A waveguide of width 5 with one bulge

x | 0 | 6 | 8 | 12 | 15 | 19 | 22 | 24 | 27
ceiling | 5 | 4 | 5 | 4 | 7 | 4 | 3 | 4 | 5
floor | 0 | 0 | 0 | 0 | 0 | 0 | 0 | 0 | 0

Two hard walls run straight between these heights, and level beyond them. Bound the eigenvalues λₙ of −∇² below the continuum.

Bounds are rounded outwards (lower ones down, upper ones up).

The continuum's edge is π²/25 = 0.3947842. A cross-section of width w costs at least V = π²/w², so the lowest level of −f″ + Vf is a lower bound. Trial states f(x) times the local transverse ground state instead see W = V + (π²(a² + ab + b²)/3 + (a − b)²/4)/w², where a and b are the floor's and ceiling's slopes. So every level of −f″ + Wf is an upper bound (Born–Huang).

x | w | a, b | Ww²
0 to 6 | 5 to 4 | 0, −1/6 | 109π²/108 + 1/144 = 9.968
6 to 8 | 4 to 5 | 0, 1/2 | 13π²/12 + 1/16 = 10.75
8 to 12 | 5 to 4 | 0, −1/4 | 49π²/48 + 1/64 = 10.09
12 to 15 | 4 to 7 | 0, 1 | 4π²/3 + 1/4 = 13.41
15 to 19 | 7 to 4 | 0, −3/4 | 19π²/16 + 9/64 = 11.86
19 to 22 | 4 to 3 | 0, −1/3 | 28π²/27 + 1/36 = 10.26
22 to 24 | 3 to 4 | 0, 1/2 | 13π²/12 + 1/16 = 10.75
24 to 27 | 4 to 5 | 0, 1/3 | 28π²/27 + 1/36 = 10.26

At the energy edge − κ², the solution that decays on the left starts with f′/f = κ. By Sturm, a level lies lower exactly if f has a node or ends with f′/f < −κ. In unit steps, integrate with each step's least V at κ = 0.22, and with its largest W at κ = 0. The integration carries unrounded values.

to x | w there | least V | f′/f | largest W | f′/f
1 | 29/6 | 0.395 | 0.220 | 0.427 | 0.032
2 | 14/3 | 0.422 | 0.242 | 0.458 | 0.090
3 | 9/2 | 0.453 | 0.280 | 0.492 | 0.170
4 | 13/3 | 0.487 | 0.327 | 0.531 | 0.258
5 | 25/6 | 0.526 | 0.379 | 0.574 | 0.344
6 | 4 | 0.568 | 0.433 | 0.623 | 0.421
7 | 9/2 | 0.487 | 0.402 | 0.672 | 0.487
8 | 5 | 0.395 | 0.322 | 0.531 | 0.421
9 | 19/4 | 0.395 | 0.281 | 0.447 | 0.334
10 | 9/2 | 0.437 | 0.290 | 0.498 | 0.328
11 | 17/4 | 0.487 | 0.333 | 0.559 | 0.369
12 | 4 | 0.546 | 0.397 | 0.631 | 0.438
13 | 5 | 0.395 | 0.319 | 0.838 | 0.597
14 | 6 | 0.274 | 0.185 | 0.536 | 0.466
15 | 7 | 0.201 | 0.027 | 0.372 | 0.302
16 | 25/4 | 0.201 | −0.122 | 0.304 | 0.159
17 | 11/2 | 0.253 | −0.250 | 0.392 | 0.135
18 | 19/4 | 0.326 | −0.361 | 0.526 | 0.230
19 | 4 | 0.437 | −0.419 | 0.741 | 0.449
20 | 11/3 | 0.617 | −0.278 | 0.763 | 0.555
21 | 10/3 | 0.734 | 0.088 | 0.924 | 0.683
22 | 3 | 0.888 | 0.511 | 1.140 | 0.828
23 | 7/2 | 0.806 | 0.630 | 1.195 | 0.883
24 | 4 | 0.617 | 0.557 | 0.878 | 0.738
25 | 13/3 | 0.526 | 0.476 | 0.641 | 0.574
26 | 14/3 | 0.453 | 0.397 | 0.547 | 0.465
27 | 5 | 0.395 | 0.320 | 0.471 | 0.371

The first ends above −0.22 with no node, so no level is below 0.3463. The second fails to show binding. These and finer steps give these levels, where with V only the first is a bound:

step | levels with V | with W
1 | 0.3503 | unbound
1/4 | 0.3792 | unbound
1/32 | 0.38878 | unbound

Neumann cuts at x = 0 and 27 leave level 1 at or above 0.4337, so no level lies below the edge. The stepped V also has one spurious level.